He₅⁹⁺ as a centred square: a lower bound from the local energy of a combination of Slater functions

An electron moves around these fixed nuclei, with positions (x, y, z) in bohr:
  1: charge 2 at (0, 0, 0)
  2: charge 2 at (0.7, 0, 0)
  3: charge 2 at (0, 0.7, 0)
  4: charge 2 at (−0.7, 0, 0)
  5: charge 2 at (0, −0.7, 0)
E is the ground-state energy. In atomic units, without the constant repulsion between the nuclei, H = −∇²/2 + V, where V is the sum over the nuclei of −(charge)/(distance from the nucleus). Write Δ for ∇².
A variational calculation with many Gaussians gives E ≈ −12.89 (computed). The task is to prove a lower bound without a basis set.

Terms that are alike share a coefficient, and are written as sums:
  Σ is over all the nuclei
  Σ_A is over nucleus 1
  Σ_B is over nuclei 2, 3, 4 and 5
  Σ_K is over the pairs (1, 2), (1, 3), (1, 4) and (1, 5), 0.70 apart
  Σ_L is over the pairs (2, 3), (2, 5), (3, 4) and (4, 5), 0.99 apart
  Σ_T is over the triples (1, 2, 3), (1, 2, 5), (1, 3, 4) and (1, 4, 5)
Inside a sum, a, b and d are the electron's distances from the first, second and third nucleus. So |∇a| = 1 and Δa = 2/a, and c = ∇a·∇b is the cosine of the angle between the directions to the two nuclei. Also r² = x² + y² + z².

For a positive function P, which may have cusps but no kink across a surface, the local energy of φ = P is
  W = Hφ/φ = V − ΔP/(2P).
For any state ψ, integration by parts gives ⟨ψ|H − W|ψ⟩ = ∫|∇ψ − ψ∇φ/φ|²/2 ≥ 0, so E ≥ inf W (Barta's inequality). If P is a linear combination of fixed functions, W ≥ a given bound is one linear constraint on the coefficients for each point, so the best bound comes from linear programs, and needs no integrals. Only a few constraints are active. Adding a multiple of f to P changes W at the rate ((V − W)f − Δf/2)/P. The sum of these rates, weighted by the active constraints' Lagrange multipliers, is the rate at which the best bound starts to change, so it gives the coefficient's sign. The exception is an f that outgrows P far away, as a negative coefficient would then make P negative. Limits are for ε → 0⁺. Where W diverges, the constraint is that its leading coefficient is not negative, and the rates are those of that coefficient. The rates use the printed coefficients. Multipliers and optimized values are only computed. The multipliers add up to 1, apart from those where W diverges, and negligible ones are left out. “Proved” means that P > 0 and W ≥ the bound were verified for all configurations by interval arithmetic on boxes, with 1/r as a coordinate far away, and with each pole bounded through its coefficient. Proved bounds are rounded down, and the gaps and their percentages come from the bounds and E as printed.

Far away, W tends to −k²/2 if P falls off as exp(−kr), so the bound can only approach E if k ≤ √(−2E) ≈ 5.08. Start with equal orbitals on all the nuclei, P = Σ(exp(−4.5a)). At a nucleus, W has a pole with coefficient 4.5/P minus the charge. For one nucleus of each kind:
  nucleus 1: P ≈ 1.171, coefficient 1.843
  nucleus 2: P ≈ 1.068, coefficient 2.213
No pole is negative, and E ≥ −17.3 is proved, which leaves a gap of 4.4 to the computed E. W is lowest at (0.28, 0.28, 0), 0.40 from nucleus 1, which is constraint (1).

Each new term comes from a scan of simple ones, with exponents and constants sized from the variational calculation. Every candidate in turn is added, with all the coefficients roughly optimized, and is set aside if that fails or makes them very large. One of the rest is picked by how close its bound comes to the computed E, with a penalty for a long formula. The other candidates shown are sampled afterwards, favouring those that gain, but leaving out any that beat it or nearly tie. Pairs of the candidates shown are tried too, though some may be skipped. A pair is kept only if it looks clearly better than those tried that include the term picked and have no tiny coefficient. The search also tries dropping a term that it added earlier. These tries are reported only when they are adopted.

Round 1. About 70 candidates are tried for a term βf, including these:
  f = Σ_K((b² − a²) exp(−15b)), Δf = Σ_K((30a²/b − 90b − 225a² + 60ac + 225b²) exp(−15b)).
  f = Σ_L((a + b)² exp(−2.25a − 2.25b)), Δf = Σ_L((4(a + b)/a − 4.5(a + b)²/a + 4(a + b)/b − 4.5(a + b)²/b + 4(1 + c) − 18(1 + c)(a + b) + 10.125(1 + c)(a + b)²) exp(−2.25a − 2.25b)). It outgrows P far away, so β ≥ 0.
  f = Σ_T(exp(−1.5a − 1.5b − 1.5d)).
  f = Σ_K((b² − a²) exp(−6b)), Δf = Σ_K((12a²/b − 36b − 36a² + 24ac + 36b²) exp(−6b)).
  f = Σ_K((a − b) exp(−4.5a)), Δf = Σ_K((2/a − 2/b − 18 + 9b/a + 20.25a − 20.25b + 9c) exp(−4.5a)).
With all the coefficients optimized again:
  f | rate at (1) | best β | bound
  Σ_K((b² − a²) exp(−15b)) | 0.024 | no gain (meaning under about 1% of what is left to gain)
  Σ_L((a + b)² exp(−2.25a − 2.25b)) | 1.8 | 1.2 | −16.6
  Σ_T(exp(−1.5a − 1.5b − 1.5d)) | 3.8 | 8.6 | −14.0
  Σ_K((b² − a²) exp(−6b)) | 1.5 | 0.87 | −16.1
  Σ_K((a − b) exp(−4.5a)) | 2.3 | 0.20 | −16.8
Keep Σ_T(exp(−1.5a − 1.5b − 1.5d)), so that P = Σ(exp(−4.5a)) + β Σ_T(exp(−1.5a − 1.5b − 1.5d)).
With β = 8, E ≥ −13.99 is proved, which leaves a gap of 1.1.
At the optimum, the active constraints are:
  (1) (0, 0, 0.24), 0.24 from nucleus 1: multiplier 0.94
  (2) (0, 0, 0.13), 0.13 from nucleus 1: multiplier 0.06

Round 2. About 70 candidates are tried for a term γf, including these:
  f = Σ_K((a − b) exp(−4.5a)).
  f = Σ_K(exp(−3a − 3b)), Δf = Σ_K((−6/a − 6/b + 18 + 18c) exp(−3a − 3b)).
  f = Σ_L(exp(−2.25a − 2.25b)/(a + b)), Δf = Σ_L((−4.5/(a(a + b)) − 4.5/(b(a + b)) + 10.125(1 + c)/(a + b) − 2/(a(a + b)²) − 2/(b(a + b)²) + 9(1 + c)/(a + b)² + 4(1 + c)/(a + b)³) exp(−2.25a − 2.25b)).
  f = exp(−4.5√(0.5 + r²)), Δf = (20.25r²/(0.5 + r²) + 4.5r²/((0.5 + r²)√(0.5 + r²)) − 13.5/√(0.5 + r²)) exp(−4.5√(0.5 + r²)).
  f = Σ_L(exp(−4.5a − 2.25b) + exp(−2.25a − 4.5b)), Δf = Σ_L((−9/a − 4.5/b + 5.0625(5 + 4c)) exp(−4.5a − 2.25b) + (−4.5/a − 9/b + 5.0625(5 + 4c)) exp(−2.25a − 4.5b)).
  f = Σ_K(b exp(−4.5a)), Δf = Σ_K((2/b − 9b/a + 20.25b − 9c) exp(−4.5a)). It outgrows P far away, so γ ≥ 0.
With all the coefficients optimized again:
  f | rates at (1), (2) | weighted sum | best γ | bound
  Σ_K((a − b) exp(−4.5a)) | −0.70, −5.5 | −0.99 | −0.27 | −13.86
  Σ_K(exp(−3a − 3b)) | −0.039, 0.33 | −0.017 | −1.2 | −13.93
  Σ_L(exp(−2.25a − 2.25b)/(a + b)) | −0.24, −0.42 | −0.25 | −2.5 | −13.55
  exp(−4.5√(0.5 + r²)) | 0.030, −0.039 | 0.026 | 12 | −13.46
  Σ_L(exp(−4.5a − 2.25b) + exp(−2.25a − 4.5b)) | −0.18, −0.28 | −0.19 | −2.3 | −13.63
  Σ_K(b exp(−4.5a)) | 1.2, 4.5 | 1.4 | 1.5 | −13.59
Keep exp(−4.5√(0.5 + r²)), so that P = Σ(exp(−4.5a)) + β Σ_T(exp(−1.5a − 1.5b − 1.5d)) + γ exp(−4.5√(0.5 + r²)).
With γ = 12 and β = 2.2, E ≥ −13.47 is proved, which leaves a gap of 0.58.
At the optimum, the active constraints are:
  (1) (0, 0, 0.17), 0.17 from nucleus 1: multiplier 0.62
  (2) (0, 0.39, 0.17), 0.35 from nucleus 3: multiplier 0.38

Round 3. About 70 candidates are tried for a term δf, including these:
  f = Σ_L(exp(−4.5b)/(0.5 + a) + exp(−4.5a)/(0.5 + b)), Δf = Σ_L((−9/(a(0.5 + b)) + 20.25/(0.5 + b) − 2/(b(0.5 + b)²) + 9c/(0.5 + b)² + 2/(0.5 + b)³) exp(−4.5a) + (−9/(b(0.5 + a)) + 20.25/(0.5 + a) − 2/(a(0.5 + a)²) + 9c/(0.5 + a)² + 2/(0.5 + a)³) exp(−4.5b)).
  f = Σ_K((a + b) exp(−2.25a − 2.25b)), Δf = Σ_K((2/a − 4.5(a + b)/a + 2/b − 4.5(a + b)/b − 9(1 + c) + 10.125(1 + c)(a + b)) exp(−2.25a − 2.25b)). It outgrows P far away, so δ ≥ 0.
  f = Σ_L(exp(−3.6a − 0.9b) + exp(−0.9a − 3.6b)), Δf = Σ_L((−7.2/a − 1.8/b + 0.81(17 + 8c)) exp(−3.6a − 0.9b) + (−1.8/a − 7.2/b + 0.81(17 + 8c)) exp(−0.9a − 3.6b)).
  f = Σ_A(a exp(−4.5a)), Δf = Σ_A((2/a − 18 + 20.25a) exp(−4.5a)). It outgrows P far away, so δ ≥ 0.
  f = Σ_B(a exp(−4.5a)), Δf = Σ_B((2/a − 18 + 20.25a) exp(−4.5a)). It outgrows P far away, so δ ≥ 0.
  f = Σ_L((a − b) exp(−4.5a) + (b − a) exp(−4.5b)), Δf = Σ_L((2/a − 2/b − 18 + 9b/a + 20.25a − 20.25b + 9c) exp(−4.5a) + (−2/a + 2/b − 18 + 9a/b − 20.25a + 20.25b + 9c) exp(−4.5b)).
With all the coefficients optimized again:
  f | rates at (1), (2) | weighted sum | best δ | bound
  Σ_L(exp(−4.5b)/(0.5 + a) + exp(−4.5a)/(0.5 + b)) | −1.8, −0.44 | −1.3 | −0.31 | −13.25
  Σ_K((a + b) exp(−2.25a − 2.25b)) | −0.32, 0.0048 | −0.20 | no gain
  Σ_L(exp(−3.6a − 0.9b) + exp(−0.9a − 3.6b)) | −1.7, −0.089 | −1.1 | −0.23 | −13.35
  Σ_A(a exp(−4.5a)) | −0.051, 0.097 | 0.0052 | no gain
  Σ_B(a exp(−4.5a)) | −0.54, 0.037 | −0.32 | no gain
  Σ_L((a − b) exp(−4.5a) + (b − a) exp(−4.5b)) | 0.71, 1.9 | 1.2 | 0.26 | −13.16
Keep Σ_L((a − b) exp(−4.5a) + (b − a) exp(−4.5b)), so that P = Σ(exp(−4.5a)) + β Σ_T(exp(−1.5a − 1.5b − 1.5d)) + γ exp(−4.5√(0.5 + r²)) + δ Σ_L((a − b) exp(−4.5a) + (b − a) exp(−4.5b)).
With δ = 0.265, γ = 12 and β = 1.6, E ≥ −13.17 is proved, which leaves a gap of 0.28.
At the optimum, the active constraints are:
  (1) (0, 0.18, 0.1), 0.21 from nucleus 1: multiplier 0.95
  (2) (0.88, 0, 0), 0.18 from nucleus 2: multiplier 0.05

Round 4. So far k = 4.5. Try other values in P = Σ(exp(−ka)) + β Σ_T(exp(−ka/3 − kb/3 − kd/3)) + γ exp(−k√(0.5 + r²)) + δ Σ_L((a − b) exp(−ka) + (b − a) exp(−kb)), with k/3 rounded up to two digits, optimizing the coefficients for each:
  k = 3.6: −14.327
  k = 4: −13.689
  k = 4.4: −13.232
  k = 4.5: −13.157
  k = 4.7: −13.320
  k = 5: −14.030
So k stays at 4.5.

Round 5. About 60 candidates are tried for a term ηf, including these:
  f = Σ_L(b² exp(−4.5a) + a² exp(−4.5b)), Δf = Σ_L((6 − 9b²/a + 20.25b² − 18bc) exp(−4.5a) + (6 − 9a²/b + 20.25a² − 18ac) exp(−4.5b)). It outgrows P far away, so η ≥ 0.
  f = Σ_L(exp(−4.5a − 2.25b) + exp(−2.25a − 4.5b)).
  f = Σ_L((a² − b²) exp(−6a) + (b² − a²) exp(−6b)), Δf = Σ_L((−36a + 12b²/a + 36a² − 36b² + 24bc) exp(−6a) + (12a²/b − 36b − 36a² + 24ac + 36b²) exp(−6b)).
  f = Σ_A(a exp(−4.5a)). It outgrows P far away, so η ≥ 0.
  f = Σ_L(exp(−2.25a − 2.25b)/(a + b)).
With all the coefficients optimized again:
  f | rates at (1), (2) | weighted sum | best η | bound
  Σ_L(b² exp(−4.5a) + a² exp(−4.5b)) | −2.17, 32.4 | −0.44 | no gain
  Σ_L(exp(−4.5a − 2.25b) + exp(−2.25a − 4.5b)) | −0.44, 0.022 | −0.42 | −0.31 | −13.071
  Σ_L((a² − b²) exp(−6a) + (b² − a²) exp(−6b)) | 0.91, −31 | −0.69 | −0.098 | −13.105
  Σ_A(a exp(−4.5a)) | 0.10, −0.22 | 0.084 | 0.91 | −13.072
  Σ_L(exp(−2.25a − 2.25b)/(a + b)) | −0.59, −0.55 | −0.59 | −0.21 | −13.047
Keep Σ_L(exp(−2.25a − 2.25b)/(a + b)), so that P = Σ(exp(−4.5a)) + β Σ_T(exp(−1.5a − 1.5b − 1.5d)) + γ exp(−4.5√(0.5 + r²)) + δ Σ_L((a − b) exp(−4.5a) + (b − a) exp(−4.5b)) + η Σ_L(exp(−2.25a − 2.25b)/(a + b)).
With η = −0.21, δ = 0.26, γ = 11.9 and β = 1.79, E ≥ −13.052 is proved, which leaves a gap of 0.16.
At the optimum, the active constraints are:
  (1) (0, 0, 0.2), 0.20 from nucleus 1: multiplier 0.45
  (2) (0, 0.42, 0.16), 0.32 from nucleus 3: multiplier 0.29
  (3) (0.36, 0.45, 0), 0.44 from nucleus 3: multiplier 0.21
  (4) (0, 0.84, 0), 0.14 from nucleus 3: multiplier 0.05

Round 6. About 60 candidates are tried for a term ζf, including these:
  f = Σ_A(exp(−6a)), Δf = Σ_A((36 − 12/a) exp(−6a)).
  f = Σ_A(a exp(−6a)), Δf = Σ_A((2/a − 24 + 36a) exp(−6a)).
  f = Σ_L((a² − b²) exp(−6a) + (b² − a²) exp(−6b)).
  f = Σ_B(a³ exp(−4.5a)), Δf = Σ_B((12a − 36a² + 20.25a³) exp(−4.5a)). It outgrows P far away, so ζ ≥ 0.
  f = Σ_A(exp(−15a)), Δf = Σ_A((225 − 30/a) exp(−15a)).
  f = Σ_L(b² exp(−4.5a) + a² exp(−4.5b)). It outgrows P far away, so ζ ≥ 0.
With all the coefficients optimized again:
  f | rates at (1), (2), (3), (4) | weighted sum | best ζ | bound
  Σ_A(exp(−6a)) | 0.78, −0.58, −0.40, −0.23 | 0.087 | no gain
  Σ_A(a exp(−6a)) | 0.35, −0.013, −0.052, −0.14 | 0.14 | 0.29 | −13.028
  Σ_L((a² − b²) exp(−6a) + (b² − a²) exp(−6b)) | 0.52, 2.8, 2.6, −43 | −0.56 | −0.026 | −13.040
  Σ_B(a³ exp(−4.5a)) | −0.17, −0.19, −0.040, −0.83 | −0.18 | no gain
  Σ_A(exp(−15a)) | −1.4, −0.096, −0.021, −0.00063 | −0.66 | −0.059 | −13.017
  Σ_L(b² exp(−4.5a) + a² exp(−4.5b)) | −1.7, −3.4, −2.8, 39 | −0.39 | no gain
Keep Σ_A(exp(−15a)), so that P = Σ(exp(−4.5a)) + β Σ_T(exp(−1.5a − 1.5b − 1.5d)) + γ exp(−4.5√(0.5 + r²)) + δ Σ_L((a − b) exp(−4.5a) + (b − a) exp(−4.5b)) + η Σ_L(exp(−2.25a − 2.25b)/(a + b)) + ζ Σ_A(exp(−15a)).
With ζ = −0.06, η = −0.24, δ = 0.255, γ = 11.1 and β = 2.06, E ≥ −13.021 is proved, which leaves a gap of 0.13.

In all, P = Σ(exp(−4.5a)) + 2.06 Σ_T(exp(−1.5a − 1.5b − 1.5d)) + 11.1 exp(−4.5√(0.5 + r²)) + 0.255 Σ_L((a − b) exp(−4.5a) + (b − a) exp(−4.5b)) − 0.24 Σ_L(exp(−2.25a − 2.25b)/(a + b)) − 0.06 Σ_A(exp(−15a))
gives E ≥ −13.021. The gap is 1.0% of the binding energy, −E.